Free energy of the Blume–Capel model on a three-dimensional net with coordination 4, 5, 6 and 7

The infinite net has sites A, B, C and D in each cell (x,y,z). The bonds are A–A(0,0,1), A–B, A–C, A–C(0,−1,0), A–D, A–D(0,−1,0), B–B(0,0,1), B–C(−1,0,0), C–C(0,0,1), C–D, D–D(0,0,1) and their translates, where a bare letter means cell 0. Each site has a spin σ = +1, 0 or −1. The Boltzmann weight has a factor (3/4)^(σᵢσⱼ) for each bond. Z sums these weights on a box of N sites with free boundaries. Bound p = lim (ln Z)/N, which is −βf per site.

Bounds are rounded outwards (lower ones down, upper ones up), and the gaps between them come from the printed numbers.

The best product state found is uniform. Its mean log weight is zero, so its entropy gives p ≥ 1.0986 (Gibbs–Bogoliubov).

Order the sites by z, then y, then x, then letter, and write the weight as a product of one factor W per site, which depends on that site and on a few earlier ones, its shield. Summing over the last site turns its W into a number R(shield), and so on backwards, so each site multiplies Z by between min R and max R. Moving a positive factor from some sites in one W to their translates in another leaves p unchanged, and can make R more even. Each site is numbered 0, and its shield 1, 2, … is the first k of its list, but always includes those before the semicolon, with which it interacts.
A: D(0,−1,0), C(0,−1,0), A(0,0,−1); C(0,0,−1), D(0,0,−1), C(−1,0,0), B(0,0,−1), A(0,1,−1)
B: A, C(−1,0,0), B(0,0,−1); D(−1,0,0), A(−1,0,0), C(0,−1,0), D(0,−1,0), A(0,−1,0)
C: A, C(0,0,−1); A(0,1,−1), D(0,0,−1), B(1,0,−1), C(0,1,−1), D(0,1,−1), B(0,1,−1)
D: C, A, D(0,0,−1); A(0,1,−1), C(0,1,−1), D(0,1,−1), B(0,1,−1), A(0,2,−1)
Shield states are listed up to reversing all spins.

With nothing moved, only the sites that interact with site 0 matter.
A: W = (3/4)^(σ₀σ₁ + σ₀σ₂ + σ₀σ₃), so R(+++) = 0.422 + 1 + 2.370 = 3.792, R(++0) = R(+0+) = R(0++) = 0.5625 + 1 + 1.7778 ≈ 3.340, R(+0−) = R(+−0) = R(0+−) = R(000) = 3 = 3.000, and otherwise R = 3.083.
B: W = (3/4)^(σ₀σ₁ + σ₀σ₂ + σ₀σ₃), so R(+++) = 0.422 + 1 + 2.370 = 3.792, R(++0) = R(+0+) = R(0++) = 0.5625 + 1 + 1.7778 ≈ 3.340, R(+0−) = R(+−0) = R(0+−) = R(000) = 3 = 3.000, and otherwise R = 3.083.
C: W = (3/4)^(σ₀σ₁ + σ₀σ₂), so R(++) = 9/16 + 1 + 16/9 = 481/144, R(+0) = R(0+) = 3/4 + 1 + 4/3 = 37/12, R(+−) = R(00) = 3.
D: W = (3/4)^(σ₀σ₁ + σ₀σ₂ + σ₀σ₃), so R(+++) = 0.422 + 1 + 2.370 = 3.792, R(++0) = R(+0+) = R(0++) = 0.5625 + 1 + 1.7778 ≈ 3.340, R(+0−) = R(+−0) = R(0+−) = R(000) = 3 = 3.000, and otherwise R = 3.083.
Hence, rounding outwards, 3.000 × 3.000 × 3 × 3.000 ≤ e^(4p) ≤ 3.793 × 3.793 × 481/144 × 3.793, and 1.098 ≤ p ≤ 1.302.

At k = 2, move factors from 1,2 of A to 0,1 of D and 1,2 of D to 0,1 of C.
A: W = (3/4)^(σ₀σ₁ + σ₀σ₂ + σ₀σ₃) · (8/9)^(σ₁σ₂), so R(+++) = 3.371, R(++0) = 2.969, R(++−) = 0.667 + 0.889 + 1.185 = 2.741, R(+0+) = R(0++) = 3.340, R(+00) = R(0+0) = R(00+) = 3.083, R(+0−) = R(0+−) = R(000) = 3.000, R(+−+) = R(+−−) = 0.844 + 1.125 + 1.500 = 3.469, R(+−0) = 3.375.
B: W = (3/4)^(σ₀σ₁ + σ₀σ₂ + σ₀σ₃), so R(+++) = 0.422 + 1 + 2.370 = 3.792, R(++0) = R(+0+) = R(0++) = 0.5625 + 1 + 1.7778 ≈ 3.340, R(+0−) = R(+−0) = R(0+−) = R(000) = 3 = 3.000, and otherwise R = 3.083.
C: W = (3/4)^(σ₀σ₁ + σ₀σ₂) · (14/13)^(σ₀σ₁), so R(++) = 0.606 + 1 + 1.651 = 3.257, R(+0) = 0.808 + 1 + 1.238 = 3.046, R(+−) = 1.07692 + 1 + 0.92857 ≈ 3.005, R(0+) = 0.750 + 1 + 1.333 = 3.083, R(00) = 3 = 3.000.
D: W = (3/4)^(σ₀σ₁ + σ₀σ₂ + σ₀σ₃) · (9/8)^(σ₀σ₁) · (13/14)^(σ₁σ₂), so R(+++) = 3.326, R(++0) = 2.984, R(++−) = 0.783 + 0.929 + 1.101 = 2.813, R(+0+) = 3.213, R(+00) = 3.029, R(+0−) = 3.014, R(+−+) = 3.262, R(+−0) = 3.246, R(+−−) = 1.615 + 1.077 + 0.718 = 3.410, R(0++) = 3.340, R(0+0) = R(00+) = 3.083, R(0+−) = R(000) = 3.000.
Hence, rounding outwards, 2.740 × 3.000 × 3.000 × 2.812 ≤ e^(4p) ≤ 3.469 × 3.793 × 3.257 × 3.411, and 1.059 ≤ p ≤ 1.247.

Next, arbitrary moved factors are optimized for each side separately, the lower one by a local search. The upper bound is then the Markov entropy decomposition, which replaces the entropy per site by that of a site given its shield. Gaps are relative to Δ = p − 1.0986, the gain over uniformly random states, which is 0.0519 at the midpoint of the best bounds.
k | shield states | p ≥ | p ≤ | gap/Δ | time
2 | 47 | 1.102 | 1.204 | 197% | 0.07 s
3 | 56 | 1.104 | 1.202 | 189% | 0.07 s
4 | 164 | 1.124 | 1.187 | 121% | 0.1 s
5 | 488 | 1.130 | 1.172 | 81% | 0.2 s
6 | 1,460 | 1.133 | 1.168 | 67% | 0.4 s
7 | 4,376 | 1.141 | 1.161 | 39% | 3 s
8 | 13,124 | 1.143 | 1.158 | 29% | 25 s

The Bethe approximation, 1.1513, is not excluded by the bounds. At k = 5, the upper bound is 1.302 with nothing moved, 1.247 with one-site factors and 1.172 with pairs, as with all factors.

The local distribution that attains the k = 8 upper bound has, uncertified, ⟨σᵢσⱼ⟩ = −0.170 and ⟨σᵢ²⟩ = 0.708, against 0 and 0.667 in the product state. With an added weight w^(σᵢ²) for each site, the bounds on p are these.
w | product state ≥ | k = 5 ≥ | k = 5 ≤
4/5 | 0.955 | 0.982 | 1.018
7/8 | 1.011 | 1.040 | 1.078
10/11 | 1.035 | 1.065 | 1.105
1 | 1.098 | 1.130 | 1.172
11/10 | 1.163 | 1.196 | 1.241
8/7 | 1.189 | 1.224 | 1.269
5/4 | 1.252 | 1.289 | 1.337